Ground-state bootstrap of a Fermi–Pasta–Ulam–Tsingou chain with fixed ends

On the whole of ℝ², with ħ = 1, H = 0.25p_x² + 0.5p_y² + V and
  V = 0.5[x² + (y − x)² + y²] + [x⁴ + (y − x)⁴ + y⁴] − 3(x² + y²).
Bound the ground energy E₀ on both sides.

Bounds, including derived ones, are rounded outwards (lower ones down, upper ones up). Widths and growth factors come from the printed numbers, and keep two significant digits.

Expanded, V = 2x⁴ − 4x³y + 6x²y² − 4xy³ + 2y⁴ − 2x² − xy − 2y². The ground state is invariant under (x, y) → (−x, −y). The partial derivatives of V are
  V_x = 8x³ − 12x²y + 12xy² − 4y³ − 4x − y
  V_y = −4x³ + 12x²y − 12xy² + 8y³ − x − 4y
Stationarity, ⟨[H, O]⟩ = 0, gives
  O = xp_x: ⟨p_x²⟩ = 16⟨x⁴⟩ − 24⟨x³y⟩ + 24⟨x²y²⟩ − 8⟨xy³⟩ − 8⟨x²⟩ − 2⟨xy⟩
  O = yp_y: ⟨p_y²⟩ = −4⟨x³y⟩ + 12⟨x²y²⟩ − 12⟨xy³⟩ + 8⟨y⁴⟩ − ⟨xy⟩ − 4⟨y²⟩
  O = 2xp_y − yp_x: −8⟨x⁴⟩ + 16⟨x³y⟩ − 12⟨x²y²⟩ + 4⟨xy³⟩ + 4⟨y⁴⟩ − 2⟨x²⟩ − 4⟨xy⟩ + ⟨y²⟩ = 0
So E₀ = ⟨ε⟩, with ε = 6x⁴ − 12x³y + 18x²y² − 12xy³ + 6y⁴ − 4x² − 2xy − 4y².

Every state has ⟨O†O⟩ ≥ 0, and the ground state also has ⟨O†[H, O]⟩ ≥ 0, as O cannot lower its energy. For O = ∂_x + W, with a polynomial W, these are ⟨P⟩ ≥ 0 and ⟨N⟩ ≥ 0, where
  P = 2xV_x + W² − W_x, N = ½V_xx − 2WV_x + 0.25W_x² + 0.5W_y², and likewise in the other variables, with their own ⟨p²⟩ from above as the first term of P.

From below:
  O = ∂_x + 2.2x − 1.9y: P₁ = 16x⁴ − 24x³y + 24x²y² − 8xy³ − 3.16x² − 10.36xy + 3.61y² − 2.2
  O = ∂_y − 1.9x + 2.1y: P₂ = −4x³y + 12x²y² − 12xy³ + 8y⁴ + 3.61x² − 8.98xy + 0.41y² − 2.1
  ε − 0.25P₁ − 0.5P₂ = 2x⁴ − 4x³y + 6x²y² − 4xy³ + 2y⁴ − 5.015x² + 5.08xy − 5.1075y² + 1.6
This equals −1.7 + vᵀGv, where the positive pivots of G's Gaussian elimination show that it is a sum of squares:
  v = (y², xy, x², 1), G = [2, −2, 1.96, −2.55375; −2, 2.08, −2, 2.54; 1.96, −2, 2, −2.5075; −2.55375, 2.54, −2.5075, 3.3], pivots ≈ 2.0, 0.080, 0.059, 0.035
Hence E₀ ≥ −1.7.

From above:
  O = ∂_x + 3.6x − 0.7y: N₃ = −57.6x⁴ + 97.6x³y − 103.2x²y² + 45.6xy³ − 5.6y⁴ + 40.8x² − 10.4xy + 4.6y² + 1.485
  O = ∂_y − 0.7x + 2.6y: N₄ = −5.6x⁴ + 37.6x³y − 79.2x²y² + 73.6xy³ − 41.6y⁴ + 4.6x² − 12.4xy + 32.8y² + 1.5025
  −ε − 0.15N₃ − 0.18N₄ = 3.648x⁴ − 9.408x³y + 11.736x²y² − 8.088xy³ + 2.328y⁴ − 2.948x² + 5.792xy − 2.594y² − 0.4932
This equals −1.5 + vᵀGv:
  v = (y², xy, x², 1), G = [2.328, −4.044, 1.3, −1.297; −4.044, 9.136, −4.704, 2.896; 1.3, −4.704, 3.648, −1.474; −1.297, 2.896, −1.474, 1.0068], pivots ≈ 2.3, 2.1, 0.089, 0.088
Hence E₀ ≤ 1.5.

Give weight 1 to x and y and weight 2 to each momentum. Both conditions, for all O up to a total weight, and stationarity, for products of two such O, form a semidefinite program in the moments. Its least and greatest ⟨H⟩ bound E₀, and its duals are checked exactly. The width between the bounds is relative to the zero-point energy, E₀ − min V ≈ 2.68.

constraints | free moments | lower | upper | width | seconds
⟨V⟩ with position moments only | 8 | −3.1251 | none | — | 0.02
weight 2, without ⟨O†[H, O]⟩ ≥ 0 | 7 | −1.59 | none | — | 0.01
weight 2 (8 operators) | 7 | −1.59 | 0.73 | 0.87 | 0.04
weight 3 (16 operators) | 15 | −0.58 | 0.17 | 0.28 | 0.07
weight 4 (30 operators) | 24 | −0.4535 | −0.32 | 0.050 | 0.2
weight 5 (50 operators) | 39 | −0.44671 | −0.412 | 0.013 | 0.9
weight 6 (80 operators) | 55 | −0.4464056 | −0.44554 | 3.2×10⁻⁴ | 3
weight 7 (120 operators) | 79 | −0.44639693 | −0.44639608 | 3.2×10⁻⁷ | 15

Trial states give E₀ ≤ −0.33 (Hartree product) and E₀ ≤ −0.44639686 (44 oscillator states a variable). The bootstrap's upper bound passes the first at weight 5.

With constraints left out at weight 6, each bound's distance from the opposite end of the best interval, [−0.44639693, −0.44639686], grows by the factor in brackets:

restriction | lower | upper
momenta appear in no product | −0.67 (×26000) | 0.34 (×920)
no product of two momenta | −0.44687 (×54) | −0.381 (×76)
⟨O†O⟩ only without momenta | −0.446415 (×2.1) | −0.431 (×18)
⟨O†[H, O]⟩ ≥ 0 only to weight 5, stationarity kept | −0.44671 (×36) | −0.412 (×40)
no O of weight 6 acts on x | −0.44670 (×35) | −0.413 (×39)

The same constraints bound other means. The further columns are uncertified.

mean of | certified at weight 6 | a loose optimum at weight 2, without ⟨O†[H, O]⟩ ≥ 0 | Hartree product state
x² | [0.9072, 0.9086] | 1.095 | 1.00
y² | [0.9094, 0.9105] | 1.17 | 0.99
xy | [0.7841, 0.7854] | 1.01 | 0.86
x⁴ | [1.2463, 1.2487] | 1.399 | 1.38
p_x² | [1.8654, 1.8713] | 1.11 | 2.31

The loose optimum has ⟨x⁴⟩/⟨x²⟩² = 1.17, while the true ratio is in [1.509, 1.518]. The covariance of x and y is in [0.7841, 0.7854], so they are correlated. The variance of y is at least 0.909, so the dipole sum rule makes its polarizability at least 4 × 0.909² ≥ 3.305.